The best order of 6 unequal ions in a linear harmonic trap

6 classical particles move on the x axis: 2 of kind A (charge q = 1, trap energy 0.5x²), 2 of kind B (charge q = 2, trap energy x²), 1 of kind C (charge q = 3, trap energy 1.5x²) and 1 of kind D (charge q = 6, trap energy 3x²). A pair at distance r adds qq′/r. Find the order in the ground state, and enclose its energy E₀.

Bounds, including the cost of other orders, are rounded outwards (lower ones down, upper ones up), and the closest rival's energy down and its slack up. Percentages come from the printed bounds.

Clusters first. Write each trap energy as kx²/2. The k total 15, so Lagrange's identity bounds the trap energy below by Σ_pairs kk′r²/30, and each pair can be minimized alone.
pair | number | energy | best r | minimum
AA | 1 | (1/30)r² + 1/r | 2.466 | 0.6082
AB | 4 | (1/15)r² + 2/r | 2.466 | 1.2164
AC | 2 | (1/10)r² + 3/r | 2.466 | 1.8247
AD | 2 | (1/5)r² + 6/r | 2.466 | 3.6493
BB | 1 | (2/15)r² + 4/r | 2.466 | 2.4329
BC | 2 | (1/5)r² + 6/r | 2.466 | 3.6493
BD | 2 | (2/5)r² + 12/r | 2.466 | 7.2986
CD | 1 | (3/5)r² + 18/r | 2.466 | 10.9480
So E₀ ≥ 51.69. The sum of a triple's three such pair energies has the minimum (certified as below) ABA 3.316 (×2), ACA 4.564 (×1), ADA 8.255 (×1), ABB 5.346 (×2), ACB 7.242 (×4), ADB 12.817 (×4), ADC 17.346 (×2), BCB 10.728 (×1), BDB 18.256 (×1), BDC 23.635 (×2). Each pair lies in 4 triples, and dividing the total by 4 gives E₀ ≥ 55.33. The 15 clusters of 4, divided by 6, give 58.84. The 6 clusters of 5, divided by 4, give 61.60.

In a fixed order each pair energy is convex in x′ − x, so it lies above its tangent at trial positions, a constant force qq′/r². The particles then decouple. With G the net force on one from the others, minimizing kx²/2 − Gx gives E ≥ E_trial − Σ (kx − G)²/(2k) for that whole order. Take ABCDBA at −3.18, −2.18, −1.01, 0.55, 2.08, 3.1. For each later particle, a row gives the distance, the pair energy and the force on that particle.
A₁ | 1, 2, 2 | 2.17, 1.38249, 0.637 | 3.73, 1.60858, 0.431 | 5.26, 0.38023, 0.072 | 6.28, 0.15924, 0.025
B₂ | 1.17, 5.12821, 4.383 | 2.73, 4.3956, 1.61 | 4.26, 0.93897, 0.22 | 5.28, 0.37879, 0.072
C₃ | 1.56, 11.53846, 7.396 | 3.09, 1.94175, 0.628 | 4.11, 0.72993, 0.178
D₄ | 1.53, 7.84314, 5.126 | 2.55, 2.35294, 0.923
B₅ | 1.02, 1.96078, 1.922
particle | G | kx | slack
A₁ | −3.165 | −3.18 | 0.000113
B₂ | −4.285 | −4.36 | 0.00141
C₃ | −3.182 | −3.03 | 0.00385
D₄ | 3.388 | 3.3 | 0.000645
B₅ | 4.124 | 4.16 | 0.000324
A₆ | 3.12 | 3.1 | 0.000200
The rows' pair energies sum to 5.53054 + 10.84157 + 14.21014 + 10.19608 + 1.96078, and the trap adds 21.37765. The minimum for ABCDBA is therefore in [64.1102, 64.1168].

trial for ABCDBA | lower | upper | gap/E₀
equal spacing 1.3 from −3.35, matched to the equilibrium | 56.0 | 65.4 | 15%
equilibrium rounded to 0.1 | 64.01 | 64.15 | 0.22%
equilibrium rounded to 0.01 | 64.1102 | 64.1168 | 0.010%
equilibrium rounded to 0.001 | 64.1160577 | 64.1160667 | 1.4×10⁻⁵%
Measured from the final upper bound, the cluster bounds leave 19%, 14%, 8.2% and 3.9%.

The closest rival, ABBDCA, taken at −3.19, −2.2, −1.19, 0.22, 1.87, 3.06, has the unbalanced forces −0.009, 0.036, 0.014, −0.075, 0.003, 0.011, so it can't go below its energy less its slack, 64.2074 − 0.0010 = 64.2064. Certifying all 90 orders (up to reflection) at their equilibria, in interval arithmetic, took 0.2 s. The table has the lowest 14 and the highest two.
rank | order | spacings | E, at least
1 | ABCDBA | 1.00, 1.16, 1.57, 1.53, 1.02 | 64.1160655
2 | ABBDCA | 0.99, 1.01, 1.41, 1.65, 1.19 | 64.2072
3 | AACDBB | 0.79, 1.01, 1.59, 1.46, 1.12 | 64.241
4 | AABDCB | 0.78, 0.86, 1.44, 1.60, 1.28 | 64.272
5 | ABDBCA | 1.02, 1.52, 1.39, 1.12, 1.17 | 64.290
6 | ABCDAB | 1.00, 1.16, 1.56, 1.28, 0.92 | 64.350
7 | ABADCB | 0.99, 0.83, 1.21, 1.60, 1.28 | 64.360
8 | ABDCAB | 1.02, 1.53, 1.56, 0.94, 0.88 | 64.403
9 | ACADBB | 1.17, 0.94, 1.20, 1.45, 1.11 | 64.456
10 | ABDACB | 1.02, 1.52, 1.18, 0.91, 1.25 | 64.516
11 | ACDBAB | 1.19, 1.65, 1.40, 0.80, 0.87 | 64.517
12 | ACBDAB | 1.17, 1.12, 1.39, 1.28, 0.92 | 64.526
13 | AADCBB | 0.82, 1.36, 1.55, 1.10, 1.09 | 64.558
14 | ACDABB | 1.19, 1.65, 1.18, 0.79, 1.08 | 64.560
89 | CBBAAD | 1.14, 0.88, 0.68, 0.55, 1.14 | 67.52
90 | CBAABD | 1.12, 0.70, 0.53, 0.69, 1.36 | 67.65
The first equilibrium's energy is at most 64.1160656. So 64.1160655 ≤ E₀ ≤ 64.1160656, and the ground state is ABCDBA. Any inequivalent order costs at least 0.091 more, about 0.14% of E₀.